Bottom of the lowest band, from local energies, in a tetragonal lattice with space group P4/mmm

A particle in the infinite continuum has H = −∇² + V, where

V = 2.5 C₁ + 2 C₂
C₁ = cos z
C₂ = cos x cos z + cos y cos z

The coordinates are the phases bᵢ·r of the cell's reciprocal basis, so ∇² = ∂x² + ∂y² + 1.5∂z², with energies in units of ħ²b₁²/2m. Reciprocal vectors G = (h, j, l) have integer entries, and |G|² = h² + j² + 1.5l². Bound the least energy E₀, which is measured from V's mean.

Bounds are rounded outwards (lower ones down, upper ones up). Percentages come from the printed numbers.

Term by term, V ≥ v = −(2.5×1 + 2×2) = −6.5. To improve on E₀ ≥ −6.5, write H = (∇ + ∇S)†·(∇ + ∇S) + ε, with S real and periodic. Here ε = V + ∇²S − |∇S|² is the local energy of exp(−S). The first term is nonnegative and annihilates exp(−S), so min ε ≤ E₀ ≤ max ε (Barta).

Build S from C₁ and C₂. Each symmetrized wave C below has −∇²C = tC, so its coefficient in ∇Cᵢ·∇Cⱼ is that in CᵢCⱼ times (tᵢ + tⱼ − t)/2.

wave | t | size at most
C₁ | 1.5 | 1
C₂ | 2.5 | 2
C₃ = cos x + cos y | 1 | 2
C₄ = cos x cos y | 2 | 1
C₅ = cos 2x + cos 2y | 4 | 2
C₆ = cos 2z | 6 | 1
C₇ = cos x cos 2z + cos y cos 2z | 7 | 2
C₈ = cos x cos y cos 2z | 8 | 1
C₉ = cos 2x cos 2z + cos 2y cos 2z | 10 | 2

C₁² = 1/2 + (1/2) C₆, so |∇C₁|² = 3/4 − (3/4) C₆
C₁C₂ = (1/2) C₃ + (1/2) C₇, so ∇C₁·∇C₂ = (3/4) C₃ − (3/4) C₇
C₂² = 1/2 + C₄ + (1/4) C₅ + (1/2) C₆ + C₈ + (1/4) C₉, so |∇C₂|² = 5/4 + (3/2) C₄ + (1/8) C₅ − (1/4) C₆ − (3/2) C₈ − (5/8) C₉

For S = s₁C₁ + s₂C₂, ε has mean −0.75 s₁² − 1.25 s₂², and its terms include C₁ times 2.5 − 1.5 s₁ and C₂ times 2 − 2.5 s₂.

The coefficients 5/3 and 0.8 would make ∇²S cancel V. Tuned for a term-by-term estimate, S = 0.42 C₂ gives
ε = −0.2205 + 2.5 C₁ + 0.95 C₂ − 0.2646 C₄ − 0.02205 C₅ + 0.0441 C₆ + 0.2646 C₈ + 0.11025 C₉.
The waves add up to at most 5.238 in size, so E₀ ≥ −5.46.

Tuned for the true minimum, S = −0.019 C₁ + 0.64 C₂ gives
ε = −0.51227075 + 2.5285 C₁ + 0.4 C₂ + 0.01824 C₃ − 0.6144 C₄ − 0.0512 C₅ + 0.10267075 C₆ − 0.01824 C₇ + 0.6144 C₈ + 0.256 C₉.
At (π/2, π/2, π), ε ≈ −3.35, and subdivision proves −3.55 ≤ ε ≤ 3.4 everywhere.

Since min ε is concave in S, it can be maximized numerically, and then proved by subdivision. The listed waves join S in order of their terms' sizes in the last ε above. The shortfall is measured from the upper end of −2.7324 ≤ E₀ ≤ −2.7323, which Ritz's method and a Schur complement give in 831 fully symmetric functions (the ground state is positive, so it has that symmetry).

waves in S | rounded coefficients of C₁, C₂ | E₀ ≥ | relative shortfall | time
C₁ and C₂ | −0.018, 0.63 | −3.547 | 30% | 67 ms
+ C₄, C₈ | 0.54, 0.59 | −3.080 | 13% | 0.3 s
+ C₅, C₆, C₉ | 0.25, 0.75 | −3.036 | 11% | 2.2 s
+ C₃, C₇ | 1.0, 0.33 | −2.842 | 4.0% | 1.4 s
+ 9 more from the previous row's ε | 1.2, 0.37 | −2.767 | 1.3% | 0.8 s

Add one wave to C₁ and C₂ and optimize again, for six of the seven others. C₃ with a rounded coefficient of −0.54 gives E₀ ≥ −3.106 (removing 54% of the shortfall), C₄ with −0.40 gives −3.252 (36%), C₅ with −0.070 gives −3.433 (14%), C₆ with 0.074 gives −3.485 (7.6%), C₈ with 0.084 gives −3.326 (27%) and C₉ with 0.032 gives −3.332 (26%).

Second-order perturbation theory gives −2.5²×(1/2)/1.5 − 2²×(1/2)/2.5 ≈ −2.883, which is provably too low, by about 5.5% of |E₀|.